One electron on the bare nuclei of C₃H₄FNO (SMILES N#CC(F)CO)

The 10 nuclei of C₃H₄FNO are fixed by this idealized Z-matrix, in bohr and degrees:
N1
C2 N1 2.2
C3 C2 2.8 N1 180
F4 C3 2.6 C2 109
C5 C3 2.9 C2 111 F4 120
O6 C5 2.7 C3 111 C2 80
H7 C3 2.05 C2 110 F4 −120
H8 C5 2.05 C3 110 C2 −160
H9 C5 2.05 C3 112 C2 −40
H10 O6 1.85 C5 107 C3 180
One nonrelativistic electron in ℝ³ has H = −½Δ − Σ Zᵢ/rᵢ in atomic units. We enclose the deepest levels of this ion, C₃H₄FNO⁴⁵⁺.

Bounds are rounded outwards (lower ones down, upper ones up). Percentages come from the printed numbers.

Near a nucleus Z, the other 9 attract by Φ + U₁ + U₂ + …, where the multipole Uₗ has the angular mean square (Mₗrˡ)²/(2l+1), so M₁ is the field. Its 1s level should be near e = −Z²/2 − Φ. Distances are shown rounded, but all sums use them unrounded.
N1: Φ = 6/2.2 + 6/5 + 9/6.34 + 6/6.62 + 8/7.49 + 1/6.02 + 1/8.45 + 1/6.45 + 1/8.94 ≈ 7.872, so e ≈ −32.372. The fields, 1.2 from C2, 0.24 from C3, 0.22 from F4, 0.14 from O6 and 5 more, combine to M₁ = 1.99; M₂ = 0.671 and M₃ = 0.271.
C2: Φ = 7/2.2 + 6/2.8 + 9/4.40 + 6/4.70 + 8/5.88 + 1/3.996 + 1/6.42 + 1/4.97 + 1/7.45 ≈ 10.750, so e ≈ −28.750. The fields, 1.4 from N1, 0.77 from C3, 0.47 from F4, 0.27 from C5 and 5 more, combine to M₁ = 0.304; M₂ = 1.04 and M₃ = 0.197.
C3: Φ = 7/5 + 6/2.8 + 9/2.6 + 6/2.9 + 8/4.62 + 1/2.05 + 1/4.08 + 1/4.13 + 1/6.19 ≈ 11.942, so e ≈ −29.942. The fields, 1.3 from F4, 0.77 from C2, 0.71 from C5, 0.38 from O6 and 5 more, combine to M₁ = 0.806; M₂ = 0.362 and M₃ = 0.347.
F4: Φ = 7/6.34 + 6/4.40 + 6/2.6 + 6/4.48 + 8/6.80 + 1/3.81 + 1/4.72 + 1/5.33 + 1/8.11 ≈ 8.077, so e ≈ −48.577. The fields, 0.89 from C3, 0.31 from C2, 0.30 from C5, 0.17 from N1 and 5 more, combine to M₁ = 1.78; M₂ = 0.443 and M₃ = 0.135.
C5: Φ = 7/6.62 + 6/4.70 + 6/2.9 + 9/4.48 + 8/2.7 + 1/4.05 + 2×1/2.05 + 1/3.69 ≈ 10.870, so e ≈ −28.870. The fields, 1.1 from O6, 0.71 from C3, 0.45 from F4, 0.27 from C2 and 5 more, combine to M₁ = 1.11; M₂ = 0.366 and M₃ = 0.273.
O6: Φ = 7/7.49 + 6/5.88 + 6/4.62 + 9/6.80 + 6/2.7 + 1/4.81 + 1/3.87 + 1/3.85 + 1/1.85 ≈ 8.066, so e ≈ −40.066. The fields, 0.82 from C5, 0.29 from H10, 0.28 from C3, 0.19 from F4 and 5 more, combine to M₁ = 1.46; M₂ = 0.391 and M₃ = 0.168.

Cutting space into disjoint balls and their exterior, with Neumann conditions, lowers every level. For a nucleus alone in a ball of radius d, the slopes of hydrogen's regular s and p solutions at Zd give floors, in units of Z²: F (d = 1.2) has its first two levels above −0.501×81 and −0.136×81; O (d = 1) has its first two levels above −0.501×64 and −0.159×64; N (d = 0.8) has its first two levels above −0.503×49 and −0.181×49; C (d = 0.9) has its first two levels above −0.504×36 and −0.183×36; H (d = 0.5) has no level under −3.056. In C3's ball the others attract by at most Σ Z/(distance − 0.9) ≈ 7/4.1 + 6/1.9 + 9/1.7 + 6/2 + 8/3.72 + 1/1.15 + 1/3.18 + 1/3.23 + 1/5.29, which rounds up to 17.0. The exterior's potential is harmonic, so it is lowest on some ball's surface. For each ball, here are that attraction, the floors under its first two levels, and the floor under the potential on its surface.
ball | others | first | second | surface
N1 | 10.2 | −34.9 | −19.1 | −19.0
C2 | 15.3 | −33.5 | −21.9 | −22.0
C3 | 17.0 | −35.2 | −23.6 | −23.7
F4 | 11.9 | −52.5 | −23.0 | −19.4
C5 | 15.2 | −33.4 | −21.8 | −21.9
O6 | 11.2 | −43.3 | −21.4 | −19.2
H7 (the worst H) | 13.8 | −16.9 | – | −15.8
So at most 6 levels lie under ρ = −23.7, set by C3's surface, and the ground energy is at least −52.5, against −1058 for the united atom.

With that count, Temple's lower bound lies about σ²/(−23.7 − e) under the energy of a trial function with variance σ². A plain 1s has σ² ≈ M₁²/Z² + 9M₂²/2Z⁴ + 45M₃²/Z⁶. The factor 1 + Σ Uₗ(1/(lZ²) + r/((l+1)Z)), over l ≤ L, cancels those multipoles and gains about 9M₁²/4Z⁴ + 15M₂²/2Z⁶ + 525M₃²/8Z⁸.
N1: σ² ≈ 1.99²/49 + 0.671²/534 + 0.271²/2614 ≈ 0.082, and with every remainder bounded it is at most 0.083, costing 0.083/8.67 = 0.0096. Polarizing gains 0.0037 + 2.9×10⁻⁵ + 8.4×10⁻⁷, and leaves σ² ≤ 0.0015, 0.00018, 0.00013 for L = 1, 2, 3.
C2: σ² ≈ 0.304²/36 + 1.04²/288 + 0.197²/1037 ≈ 0.0064, and with every remainder bounded it is at most 0.0066, costing 0.0066/5.05 = 0.0013. Polarizing gains 0.00016 + 0.00017 + 1.5×10⁻⁶, and leaves σ² ≤ 0.0040, 8.3×10⁻⁵, 4.4×10⁻⁵ for L = 1, 2, 3.
C3: σ² ≈ 0.806²/36 + 0.362²/288 + 0.347²/1037 ≈ 0.019, and with every remainder bounded it is at most 0.019, costing 0.019/6.24 = 0.0030. Polarizing gains 0.0011 + 2.1×10⁻⁵ + 4.7×10⁻⁶, and leaves σ² ≤ 0.00059, 0.00017, 2.7×10⁻⁵ for L = 1, 2, 3.
F4: σ² ≈ 1.78²/81 + 0.443²/1458 + 0.135²/11810 ≈ 0.039, and with every remainder bounded it is at most 0.040, costing 0.040/24.9 = 0.0016. Polarizing gains 0.0011 + 2.8×10⁻⁶ + 2.8×10⁻⁸, and leaves σ² ≤ 0.00019, 1.2×10⁻⁵, 9.0×10⁻⁶ for L = 1, 2, 3.
C5: σ² ≈ 1.11²/36 + 0.366²/288 + 0.273²/1037 ≈ 0.035, and with every remainder bounded it is at most 0.036, costing 0.036/5.17 = 0.0070. Polarizing gains 0.0021 + 2.2×10⁻⁵ + 2.9×10⁻⁶, and leaves σ² ≤ 0.00062, 0.00015, 5.5×10⁻⁵ for L = 1, 2, 3.
O6: σ² ≈ 1.46²/64 + 0.391²/910 + 0.168²/5825 ≈ 0.033, and with every remainder bounded it is at most 0.034, costing 0.034/16.4 = 0.0021. Polarizing gains 0.0012 + 4.4×10⁻⁶ + 1.1×10⁻⁷, and leaves σ² ≤ 0.00024, 1.8×10⁻⁵, 1.2×10⁻⁵ for L = 1, 2, 3.

Lehmann's method treats the 6 functions together: if (H−λ)(H−ρ) is negative on the span of m of them, m levels lie between λ and ρ. Terms between sites are bounded by Cauchy–Schwarz. This and Ritz's upper bounds take 0.7 s of interval arithmetic. The table has each level's enclosure without polarization, its widths before rounding as L grows, and the best enclosure.
level | near | L=0 | widths at L=1, 2, 3 | best | width/Φ
1 | F4 | [−48.5785, −48.5768] | 8×10⁻⁶, 4×10⁻⁷, 3×10⁻⁷ | [−48.5779709, −48.5779705] | 5×10⁻⁶%
2 | O6 | [−40.0685, −40.0664] | 1×10⁻⁵, 1×10⁻⁶, 6×10⁻⁷ | [−40.0675937, −40.0675930] | 9×10⁻⁶%
3 | N1 | [−32.3820, −32.3724] | 0.0002, 2×10⁻⁵, 1×10⁻⁵ | [−32.37621, −32.37618] | 0.0004%
4 | C3 | [−29.9455, −29.9424] | 9×10⁻⁵, 3×10⁻⁵, 5×10⁻⁶ | [−29.943617, −29.943611] | 5×10⁻⁵%
5 | C5 | [−28.8764, −28.8695] | 0.0001, 3×10⁻⁵, 1×10⁻⁵ | [−28.87169, −28.87167] | 0.0002%
6 | C2 | [−28.7509, −28.7495] | 0.0008, 2×10⁻⁵, 1×10⁻⁵ | [−28.74989, −28.74987] | 0.0002%

The C levels spread over at least 1.19, from C3 up to C2. To more digits N1's e is in [−32.3724050, −32.3724049], so level 3 lies between 0.00377 and 0.00381 below it. The balls' −52.5 was 8.1% too low.